How much charge puts NB¹¹⁺'s 3dδ level at −4.5?

An electron in ℝ³ has H = −½Δ − λ(7/r_A + 5/r_B) in atomic units, with A and B fixed 1 apart. 3dδ is the lowest level with axial angular momentum 2. We enclose the coupling λ at which its energy is −4.5.

Bounds are rounded outwards (lower ones down, upper ones up), and the denominator ⟨P·WP⟩ is rounded down. Gaps come from the printed bounds.

Put ξ = r_A+r_B, η = r_B−r_A and ψ = (x+iy)²e^(−1.5ξ)P(ξ,η), with AB along z. Times 2r_Ar_B, the equation becomes LP = λWP, with W = 12ξ + 2η ≥ 10 and
LP = −(ξ²−1)(P_ξξ − 3P_ξ) − 6ξ(P_ξ − 1.5P) − (1−η²)(P_ηη − 2.25P) + 6ηP_η.
L is symmetric for the weight [(ξ²−1)(1−η²)]²e^(−3ξ), under which ξ and η are independent, with ⟨ξ⟩ = 47/21, ⟨ξ²⟩ = 115/21, ⟨ξ³⟩ = 925/63, ⟨ξ⁴⟩ = 8153/189, ⟨η²⟩ = 1/7, ⟨η⁴⟩ = 1/21, ⟨η⁶⟩ = 5/231 and ⟨η⁸⟩ = 5/429.

λ is the lowest eigenvalue of this problem, and Temple's bound needs a floor ρ under the second. The values of 1/λ are the eigenvalues of the attraction relative to −½Δ + 4.5. For one charge Z they are (1/3)Z times 1/3 (once), 1/4, 1/5, …, from hydrogen's levels at m = 2. By Weyl's inequality, the sum's second is at most A's second plus B's first. So 1/λ₂ ≤ (7/3)(1/4) + (5/3)(1/3), and ρ = 36/41 will do. Adding the two top ones already gives λ ≥ 3/4.

L acts as
L(1) = 2.25 + 9ξ − 2.25η²,
L(η) = 8.25η + 9ξη − 2.25η³,
L(ξ) = −3 − 3.75ξ + 12ξ² − 2.25ξη²,
L(η²) = −2 + 16.25η² + 9ξη² − 2.25η⁴,
so P = 8 + ξ + 3η + 2η² has LP = 11 + 68.25ξ + 24.75η + 12ξ² + 27ξη + 14.5η² + 15.75ξη² − 6.75η³ − 4.5η⁴ and WP = 96ξ + 16η + 12ξ² + 38ξη + 6η² + 24ξη² + 4η³.
Then ⟨P·LP⟩/⟨P·WP⟩ ≈ 2587.540/3165.142, the mean, is between 0.81751 and 0.81752, so λ ≤ 0.81752. The residual f = LP − 0.82WP is
11 − 10.47ξ + 11.63η + 2.16ξ² − 4.16ξη + 9.58η² − 3.93ξη² − 10.03η³ − 4.5η⁴.
Averaged over η, f² is about 159.525 − 279.532ξ + 177.091ξ² − 47.6558ξ³ + 4.66560ξ⁴, and its exact coefficients give ⟨f²⟩ ≤ 5.25. The variance is at most ⟨f²/W⟩/⟨P·WP⟩, and W ≥ 10 puts that under 5.25/(10×3165.142) ≤ 0.000166. Temple's bound, mean − variance/(ρ − mean), is λ ≥ 0.81751 − 0.000166/(36/41 − 0.81752) ≥ 0.8147.

Goerisch's device recovers what W ≥ 10 wastes: for any polynomial w, ⟨f²/W⟩ ≤ 2⟨fw⟩ − ⟨Ww²⟩ + ⟨(f−Ww)²⟩/10. From 0.525 at w = 0, the best w of degrees (0,1) in ξ and η gives 0.456 (λ ≥ 0.81512), (1,2) gives 0.302 (λ ≥ 0.81593), (1,4) gives 0.267 (λ ≥ 0.81611), (2,6) gives 0.177 (λ ≥ 0.81658) and (4,8) gives 0.158 (λ ≥ 0.81668).

At w = 0, dropping any term but the 8 from 8 + ξ + 3η + 2η² leaves [0.792, 0.821] without 3η, [0.796, 0.819] without ξ and [0.803, 0.819] without 2η².

Lehmann's method maximizes Temple's bound over all P of given degrees in ξ and η, still with ρ = 36/41. The small w has the same degrees as P, and the large w, which the gap refers to, one more in ξ and two more in η. Each row raises whichever degree turns out to help more.
degrees | λ ≥ (small w) | λ ≥ (large w) | λ ≤ | gap/λ | time
(0,0) | 0.767 | 0.797 | 0.822 | 3.1% | 1 ms
(1,0) | 0.787 | 0.807 | 0.821 | 1.7% | 2 ms
(1,1) | 0.8061 | 0.8130 | 0.8181 | 0.62% | 4 ms
(1,2) | 0.81622 | 0.81685 | 0.81748 | 0.077% | 9 ms
(2,2) | 0.81700 | 0.81724 | 0.81744 | 0.024% | 20 ms
(2,3) | 0.817305 | 0.817365 | 0.817429 | 0.0078% | 20 ms
(3,3) | 0.817390 | 0.817409 | 0.817427 | 0.0022% | 50 ms
(3,4) | 0.8174105 | 0.8174174 | 0.8174259 | 0.0010% | 70 ms
(4,4) | 0.8174226 | 0.8174240 | 0.8174257 | 0.00021% | 0.1 s

By scaling, charges 7 and 5 at the distance λ have the energy (−4.5)/λ². By the virial theorem, distance times energy falls as they part, so NB¹¹⁺ at 1 has 3dδ below (−4.5)/0.817426 ≤ −5.505.